First hole band in a continuum model of twisted bilayer MoSe₂ at 2.5°, with a 40 meV bias

Take a moiré period of 7.5 nm and a mass of 0.6 mₑ, rounded so that a wave p = (h, j), in reciprocal vectors 60° apart, costs 59|p|² = 59(h² + hj + j²) meV. Summing over g = (1, 0), (−1, 1), (0, −1), and with illustrative couplings, one valley's holes see −42 Σ cos(g·r + 108°) + 20 in layer 1 and −42 Σ cos(g·r − 108°) − 20 in layer 2. Tunnelling out of layer 2 multiplies by −24 Σ exp(iq·r), over q = (−1/3, −1/3), (2/3, −1/3), (−1/3, 2/3). Bloch vector k has p = k + G + K in layer 1 and k + G − K in layer 2, with K = (1/3, 1/3). G is any reciprocal vector. With bands E₁(k) ≤ E₂(k) ≤ …, bound the first one's width W and the gap Δ = min E₂ − max E₁, and test whether the band is topological.

Bounds not marked as approximate are rounded outwards (lower ones down, upper ones up), scaled squared distances up and margins down. Percentages and bounds on W and Δ come from the printed numbers.

The potential is at least −143.3 and the tunnelling at most 72 in norm, so H ≥ 59|p|² − 215.3. Using that on the waves beyond a cutoff, in the Schur complement, gives a lower matrix to set against Ritz's. At Γ and ±K, combine each wave with its turns by 120°, which takes (1, 0) to (−1, 1), and by 240°, weighted by 1, ωᵐ and ω²ᵐ, with ω = exp(2πi/3). H conserves this rotation index m, and the waves with |p|² ≤ 1/3 give these small matrices:

k | m | layer: diagonal entry | size of coupling | lowest level ≤ | with more waves
Γ | 0 | 1: 59/3 + 20 − 42 cos 108° ≈ 52.65; 2: 59/3 − 20 − 42 cos 108° ≈ 12.65 | 48 | −19.35 | [−26.60, −26.59]
Γ | 1 | 1: 59/3 + 20 − 42 cos 228° ≈ 67.77; 2: 59/3 − 20 − 42 cos 228° ≈ 27.77 | 24 | 16.53 | [−18.65, −18.64]
Γ | 2 | 1: 59/3 + 20 − 42 cos 348° ≈ −1.416; 2: 59/3 − 20 − 42 cos 348° ≈ −41.416 | 24 | −52.65 | [−69.58, −69.57]
K | 0 | 1: 59/3 + 20 − 42 cos 108° ≈ 52.645; 2: −20 | 24√3 | −38.88 | [−71.36, −71.35]
K | 1 | 1: 59/3 + 20 − 42 cos 348° ≈ −1.416 | – | −1.41 | [−32.06, −32.05]
K | 2 | 1: 59/3 + 20 − 42 cos 228° ≈ 67.7702 | – | 67.78 | [−10.19, −10.18]
−K | 0 | 1: 20; 2: 59/3 − 20 − 42 cos 108° ≈ 12.65 | 24√3 | −25.40 | [−41.19, −41.18]
−K | 1 | 2: 59/3 − 20 − 42 cos 348° ≈ −41.416 | – | −41.41 | [−69.14, −69.13]
−K | 2 | 2: 59/3 − 20 − 42 cos 228° ≈ 27.7702 | – | 27.78 | [−14.52, −14.51]

In the whole zone |k| ≤ 1/√3, and one lower matrix serves for all levels below −29 if the omitted waves lie higher:

waves | omitted waves at least | upper − lower for E₁ and E₂ at the corners
24 | 59(√(13/3) − 1/√3)² − 215.3 ≈ −82 | no bound
42 | 59(√(19/3) − 1/√3)² − 215.3 ≈ 7 | up to about 5.1
72 | 59(√(31/3) − 1/√3)² − 215.3 ≈ 195 | up to about 0.023
108 | 59(√(49/3) − 1/√3)² − 215.3 ≈ 493 | up to about 0.00012

The rotations and a mirror with complex conjugation leave 1/6 of the zone, a triangle with corners Γ = (0, 0), K′ = (2/3, −1/3) and K = (1/3, 1/3) (K′ is equivalent to −K). Cut it into cells, and let μ ≤ E₁ be the lower matrix's least eigenvalue. For any point c, μ − 59|k − c|² is concave in k, so its least value at the corners bounds the whole cell. With rounded entries, four triangles give E₁ ≥ −74.35:

corners | μ there | c | 59 × squared distance to c | least difference
Γ, (1/3, −1/6), (1/6, 1/6) | −69.58, −69.61, −70.37 | (0.17, 0.03) | 2.06, 1.97, 1.08 | −71.64
(1/6, 1/6), (1/3, −1/6), K | −70.37, −69.61, −71.36 | (0.33, 0.11) | 1.22, 4.47, 2.99 | −74.35
(1/3, −1/6), (1/2, 0), K | −69.61, −70.25, −71.36 | (0.33, 0.11) | 4.47, 1.32, 2.99 | −74.35
(1/3, −1/6), K′, (1/2, 0) | −69.61, −69.14, −70.25 | (0.48, −0.13) | 1.67, 2.26, 1.18 | −71.43

From above, freeze each cell's lowest state at its centre. Its energy is convex in k, so the corners prove E₁ ≤ −65.33:

corners | frozen state's energy there
Γ, (1/3, −1/6), (1/6, 1/6) | −67.79, −68.02, −68.49
(1/6, 1/6), (1/3, −1/6), K | −69.91, −65.42, −68.03
(1/3, −1/6), (1/2, 0), K | −65.33, −69.77, −68.11
(1/3, −1/6), K′, (1/2, 0) | −67.91, −67.24, −68.32

E₂ is bounded from below like E₁, after adding to the lower matrix a large multiple of the projector on the centre's lowest state, which has rank one. Conversely, E₁ ≤ −71.3532 at K, E₁ ≥ −69.1354 at −K and E₂ ≤ −41.1809 at K′, so Δ ≤ 27.9545 and W ≥ 2.2178. The slack is the distance to that, as a share of it. Now bisect the worst cell repeatedly, each half keeping its parent's bound if that is better. Here the corner values and distances aren't rounded.

triangles, at most | min E₁ ≥ | max E₁ ≤ | min E₂ ≥ | W ≤ | slack | time
4 | −74.22 | −65.33 | −41.50 | 8.89 | 301% | 0.3 s
16 | −71.40 | −68.42 | −41.19 | 2.98 | 34% | 1.2 s
64 | −71.3534 | −69.1329 | −41.1811 | 2.2205 | 0.12% | 3.1 s

So 2.2178 ≤ W ≤ 2.2205 and 27.9518 ≤ Δ ≤ 27.9545 meV. The band is isolated, with Δ/W ≥ 12, and has m = 2, 0 and 1 at Γ, K and −K. Up to sign, their sum is the Chern number modulo 3, so that is a multiple of 3, perhaps zero.

As the bias (half of which is added to layer 1, and half taken from the last layer) varies from its 40 meV, these are the lowest state's m and the least margin by which it lies below the next:

bias | Γ | K | −K
0 | 2, by 11 | 0, by 3.5 | 0, by 3.5
5 | 2, by 12 | 0, by 7.9 | 1, by 0.78
15 | 2, by 17 | 0, by 16 | 1, by 9.2
40 | 2, by 39 | 0, by 39 | 1, by 27
80 | 2, by 49 | 0, by 65 | 1, by 44

So bands 1 and 2 touch at −K between 0 and 5.